Two-electron density-matrix bounds for HAlP, (9e, 9o)

The model geometry is linear, with these bond lengths in Å: Al–P 2.15; Al–H 1.58. H is the Coulomb Hamiltonian of 9 electrons in the 9 natural orbitals of a ²B₁ CASSCF/def2-TZVP solution, with 10 inner orbitals (6 a₁, 2 b₁, 2 b₂) kept full. This finite model is defined by its integrals in double precision, and its lower bounds say nothing about the continuum.

Orbitals (C2v labels; main atomic weights; outer means beyond the valence shells):
1 (a₁): σ(Al–P); P 3s 62%, Al 3s 18%
2 (a₁): σ(Al–H); H 1s 50%, Al 3p 24%
3 (b₂): π(Al–P); P 3p 72%, Al 3p 26%
4 (a₁): σ(Al–P); P 3p 57%, P 3s 19%
5 (b₁): π(Al–P); P 3p 81%, Al 3p 17%
6 (b₂): π*(Al–P); Al 3p 56%, P 3p 26%, non-valence 18%
7 (a₁): σ*(Al–P, Al–H); Al 3s 44%, P 3p 26%
8 (b₁): partly outer π
9 (a₁): σ*(Al–P, Al–H); Al 3p 38%, H 1s 23%, non-valence 26%

The determinant Φ with occupations |222210000⟩ and unpaired spins up lies at −583.1891 hartree. E is H's lowest doublet eigenvalue, in millihartree (mEh) from there, and −E will be called the correlation energy. How closely does each positivity condition bound E, and what does it forbid?

Energy bounds are rounded outwards (lower ones down, upper ones up). The gaps and percentages that follow come from the printed numbers, and are rounded down where marked ≥.

⟨H⟩ is linear in the one- and two-electron density matrices (the moments), so its minimum under conditions that every state obeys is a lower bound, here certified in interval arithmetic. The minimizing moments are called the optimum. With annihilators a, occupations n = a†a and their total N, ⟨B†B⟩ ≥ 0 for any linear combination B of monomials aa (D), a†a† (Q) or a†a (G). For aaa (T1) or a†aa (T2), the three-electron terms cancel in ⟨B†B + BB†⟩ ≥ 0. With S_z = S = 1/2, the sum rules are ⟨X(N↑ − 5)⟩ = ⟨X(N↓ − 4)⟩ = ⟨XS₊⟩ = 0 for X = 1 or a†a. They fix 10 ↑↑, 20 ↑↓ and 6 ↓↓ electron pairs, and 6, 20 and 10 hole pairs. The 1,455 distinct moments fill blocks of these sizes.
operators | A₁ | A₂ | B₁ | B₂
D, Q, ΔS_z = 0 | 33 | 8 | 20 | 20
D, Q, ΔS_z = ±1 | 12 | 4 | 10 | 10
G, ΔS_z = 0 | 66 | 16 | 40 | 40
G, ΔS_z = ±1 | 33 | 8 | 20 | 20
T1, ΔS_z = ±1/2 | 100 | 60 | 82 | 82
T1, ΔS_z = ±3/2 | 20 | 20 | 22 | 22
T2, ΔS_z = ±1/2 | 345 | 180 | 264 | 264
T2, ΔS_z = ±3/2 | 100 | 60 | 82 | 82

H couples Φ by V = 76 mEh to a function with occupations |220212000⟩ that lies Δ = 491 above it, so those two alone reach about Δ/2 − √(V² + Δ²/4) = −11. Full CI (2,200 ²B₁ functions) gives a state Ψ with the leading weights |222210000⟩ 0.922, |220212000⟩ 0.012, |221111100⟩ 0.010, |221201010⟩ 0.0059, |122120010⟩ 0.0050, |222010200⟩ 0.0048 and occupations 1.988, 1.974, 1.950, 1.942, 0.994, 0.057, 0.047, 0.030, 0.018. Another doublet lies only about 9.5 mEh higher, so an optimum may resemble a mixture of states more than Ψ. Ψ proves E ≤ −74.958 and is numerically exact, so a lower bound's gap to that is its own slack. Among cheaper upper bounds, CISD (133 functions) gives −70.3, CISDT (541 functions) gives −71.5 and CISDTQ (1,284 functions) gives −74.851, with excitations counted by orbital occupations.

In the ladder, Pauli caps each spin orbital at one electron. An eigenvalue is the least value of a condition's mean square over B with coefficients of norm 1, and the last column has those below −10⁻⁵ of the next two conditions, at each optimum.
conditions | E ≥ | gap | gap over −E | seconds | eigenvalues
D | −4875 | 4800.042 | 6404% | 1.0 | Q −3.5, G −16
D+Pauli | −2862 | 2787.042 | 3718% | 1 | Q −1.0, G −5.6
DQ | −669 | 594.042 | 792% | 0.8 | G −2.3, T1 −0.47
DG | −105.4 | 30.442 | 41% | 1.1 | Q −0.048, T1 −0.046
DQG | −94.11 | 19.152 | 26% | 1.3 | T1 −0.018, T2 −0.027
DQG+T1 | −82.64 | 7.682 | 10% | 2.6 | T2 −0.0060
DQG+T2 | −75.519 | 0.561 | 0.75% | 20 | T1 −0.00032
DQG+T1+T2 | −75.514 | 0.556 | 0.74% | 21 | –

D alone lets orbital 2 [σ(Al–H)] hold 4.38 electrons, and Pauli closes 42% of the D gap.

The D+Pauli optimum violates Q, for example on orbitals 2 [σ(Al–H)] and 4 [σ(Al–P)]. For B = a†₂↓a†₄↑, B†B = (1−n₂↓)(1−n₄↑) = 1 − n₂↓ − n₄↑ + n₂↓n₄↑ has the mean 0.002 in Ψ, but −0.758 in that optimum. In all, Q closes 79% of the D+Pauli gap. Imposing this inequality alone gives E ≥ −2855, or 0.3% of the gain from Q. All of Q on these 2 orbitals gives E ≥ −2717, or 6.6% of that gain.

The DQ optimum violates G, for example on orbitals 3, 5 [π(Al–P)], 6 [π*(Al–P)] and 8 [partly outer π]. Take B₁ = a†₅↑a₈↑ and B₂ = a†₃↓a₆↓.
rounded mean of | Ψ | DQ
B₁†B₁ = (1−n₅↑)n₈↑ = n₈↑ − n₅↑n₈↑ | 0.012 | −0.007
B₂†B₂ = (1−n₃↓)n₆↓ = n₆↓ − n₃↓n₆↓ | 0.024 | −0.072
B₁†B₂ = a†₈↑a₅↑a†₃↓a₆↓ = −a†₃↓a†₈↑a₆↓a₅↑ | 0.011 | −0.250
The last column's −0.072 for B₂ is already impossible, and the cross term makes it worse. For B = B₁ + B₂, ⟨B†B⟩ = −0.007 − 0.072 − 2×0.250 = −0.579, against 0.058 in Ψ. In all, G closes 97% of the DQ gap. Imposing this 2×2 block alone gains next to nothing. All of G on these 4 orbitals gives E ≥ −644, or 4.3% of the gain from G.

The DG optimum violates Q, for example on orbitals 3 [π(Al–P)], 4 [σ(Al–P)] and 6 [π*(Al–P)]. Take B₁ = a†₆↑a†₆↓, B₂ = a†₄↑a†₄↓ and B₃ = a†₃↑a†₃↓.
rounded mean of | Ψ | DG
B₁†B₁ = (1−n₆↑)(1−n₆↓) = 1 − n₆↑ − n₆↓ + n₆↑n₆↓ | 0.961 | 0.949
B₂†B₂ = (1−n₄↑)(1−n₄↓) = 1 − n₄↑ − n₄↓ + n₄↑n₄↓ | 0.016 | 0.018
B₃†B₃ = (1−n₃↑)(1−n₃↓) = 1 − n₃↑ − n₃↓ + n₃↑n₃↓ | 0.014 | 0.015
B₁†B₂ = a₆↓a₆↑a†₄↑a†₄↓ = a†₄↑a†₄↓a₆↓a₆↑ | −0.057 | −0.080
B₁†B₃ = a₆↓a₆↑a†₃↑a†₃↓ = a†₃↑a†₃↓a₆↓a₆↑ | −0.113 | −0.116
B₂†B₃ = a₄↓a₄↑a†₃↑a†₃↓ = a†₃↑a†₃↓a₄↓a₄↑ | 0.009 | −0.008
For B = B₁ + 3B₂ + 4B₃, the last column gives ⟨B†B⟩ = 0.949 + 9×0.018 + 16×0.015 − 6×0.080 − 8×0.116 − 24×0.008 = −0.249, against 0.299 in Ψ. In all, Q closes 37% of the DG gap. Imposing this 3×3 block alone gains next to nothing. All of Q on these 3 orbitals gives E ≥ −105.2, or 1.8% of the gain from Q.

The DQG optimum violates T1, for example on orbitals 3, 5 [π(Al–P)] and 6 [π*(Al–P)]. Take B₁ = a₆↓a₆↑a₅↓ and B₂ = a₅↓a₃↓a₃↑ (braces are anticommutators).
rounded mean of | Ψ | DQG
{B₁†, B₁} = n₅↓n₆↑n₆↓ + (1−n₅↓)(1−n₆↑)(1−n₆↓) = 1 − n₅↓ − n₆↑ − n₆↓ + n₅↓n₆↑ + n₅↓n₆↓ + n₆↑n₆↓ | 0.953 | 0.801
{B₂†, B₂} = n₃↑n₃↓n₅↓ + (1−n₃↑)(1−n₃↓)(1−n₅↓) | 0.021 | 0.006
{B₁†, B₂} = [n₅↓ + (1−n₅↓)]a†₆↑a†₆↓a₃↓a₃↑ = a†₆↑a†₆↓a₃↓a₃↑ | −0.113 | −0.112
In the last column the cross term's size exceeds the Cauchy–Schwarz limit √(0.801×0.006) = 0.069. For B = B₁ + 5B₂, ⟨B†B + BB†⟩ = 0.801 + 25×0.006 − 10×0.112 = −0.169, against 0.348 in Ψ. In all, T1 closes 60% of the DQG gap. Imposing this 2×2 block alone gives E ≥ −94.05, or 0.5% of the gain from T1. All of T1 on these 3 orbitals gives E ≥ −93.94, or 1.5% of that gain.

The DQG optimum violates T2, for example on orbitals 3, 5 [π(Al–P)] and 6 [π*(Al–P)]. Take B₁ = a†₃↑a₆↓a₅↓ and B₂ = a†₆↑a₅↓a₃↓.
rounded mean of | Ψ | DQG
{B₁†, B₁} = (1−n₃↑)n₅↓n₆↓ + n₃↑(1−n₅↓)(1−n₆↓) = n₃↑ − n₃↑n₅↓ − n₃↑n₆↓ + n₅↓n₆↓ | 0.954 | 0.790
{B₂†, B₂} = n₃↓n₅↓(1−n₆↑) + (1−n₃↓)(1−n₅↓)n₆↑ | 0.022 | 0.008
{B₁†, B₂} = [n₅↓ + (1−n₅↓)]a†₆↑a†₆↓a₃↓a₃↑ = a†₆↑a†₆↓a₃↓a₃↑ | −0.113 | −0.112
In the last column the cross term's size exceeds the Cauchy–Schwarz limit √(0.790×0.008) = 0.079. For B = B₁ + 5B₂, ⟨B†B + BB†⟩ = 0.790 + 25×0.008 − 10×0.112 = −0.130, against 0.374 in Ψ. In all, T2 closes 97% of the DQG gap. Imposing this 2×2 block alone gives E ≥ −94.07, or 0.2% of the gain from T2. All of T2 on these 3 orbitals gives E ≥ −94.03, or 0.4% of that gain.

The DQG+T1 optimum violates T2, for example on orbitals 1, 4 [σ(Al–P)], 5 [π(Al–P)] and 8 [partly outer π]. Take B₁ = a†₈↑a₄↓a₁↓ and B₂ = a†₁↑a₅↓a₁↓.
rounded mean of | Ψ | DQG+T1
{B₁†, B₁} = n₁↓n₄↓(1−n₈↑) + (1−n₁↓)(1−n₄↓)n₈↑ = n₈↑ + n₁↓n₄↓ − n₁↓n₈↑ − n₄↓n₈↑ | 0.9557 | 0.9500
{B₂†, B₂} = (1−n₁↑)n₁↓n₅↓ + n₁↑(1−n₁↓)(1−n₅↓) | 0.0027 | 0.0006
{B₁†, B₂} = [n₁↓ + (1−n₁↓)]a†₁↑a†₄↓a₈↑a₅↓ = a†₁↑a†₄↓a₈↑a₅↓ | −0.0313 | −0.0314
In the last column the cross term's size exceeds the Cauchy–Schwarz limit √(0.9500×0.0006) = 0.0239. For B = B₁ + 22B₂, ⟨B†B + BB†⟩ = 0.9500 + 484×0.0006 − 44×0.0314 = −0.1412, against 0.8853 in Ψ. In all, T2 closes 93% of the DQG+T1 gap. Imposing this 2×2 block alone gains next to nothing. All of T2 on these 4 orbitals gains next to nothing.

The optima's moments, here and above, are uncertified. In this selection, n with no arrow counts both spins, and S is an orbital's spin.
rounded mean of | Ψ | DQG+T1+T2 | DQG+T1 | DQG | DQ
n₁ | 1.988 | 1.987 | 1.984 | 1.976 | 1.414
n₂ | 1.974 | 1.974 | 1.970 | 1.965 | 1.293
n₃ | 1.950 | 1.941 | 1.835 | 1.754 | 1.240
n₄ | 1.942 | 1.940 | 1.929 | 1.921 | 1.129
n₅ | 0.994 | 1.002 | 1.103 | 1.180 | 1.191
n₆ | 0.057 | 0.059 | 0.065 | 0.074 | 0.739
n₇ | 0.047 | 0.048 | 0.059 | 0.062 | 0.860
n₈ | 0.030 | 0.031 | 0.036 | 0.045 | 0.643
n₉ | 0.018 | 0.018 | 0.019 | 0.023 | 0.490
a†₆↑a†₆↓a₃↓a₃↑ | −0.113 | −0.113 | −0.111 | −0.112 | −0.282
a†₇↑a†₇↓a₄↓a₄↑ | −0.070 | −0.071 | −0.072 | −0.071 | 0.084
a†₈↑a†₈↓a₄↓a₄↑ | −0.066 | −0.067 | −0.073 | −0.081 | −0.323
S₃·S₆ | −0.013 | −0.012 | −0.010 | −0.008 | 0.315
S₄·S₇ | −0.010 | −0.010 | −0.010 | −0.011 | 0.013

So −75.514 ≤ E ≤ −74.958. CISD provably holds at least 70.3/94.11 ≥ 74.6% of the correlation energy by DQG, and 70.3/75.514 ≥ 93.0% by DQG+T1+T2.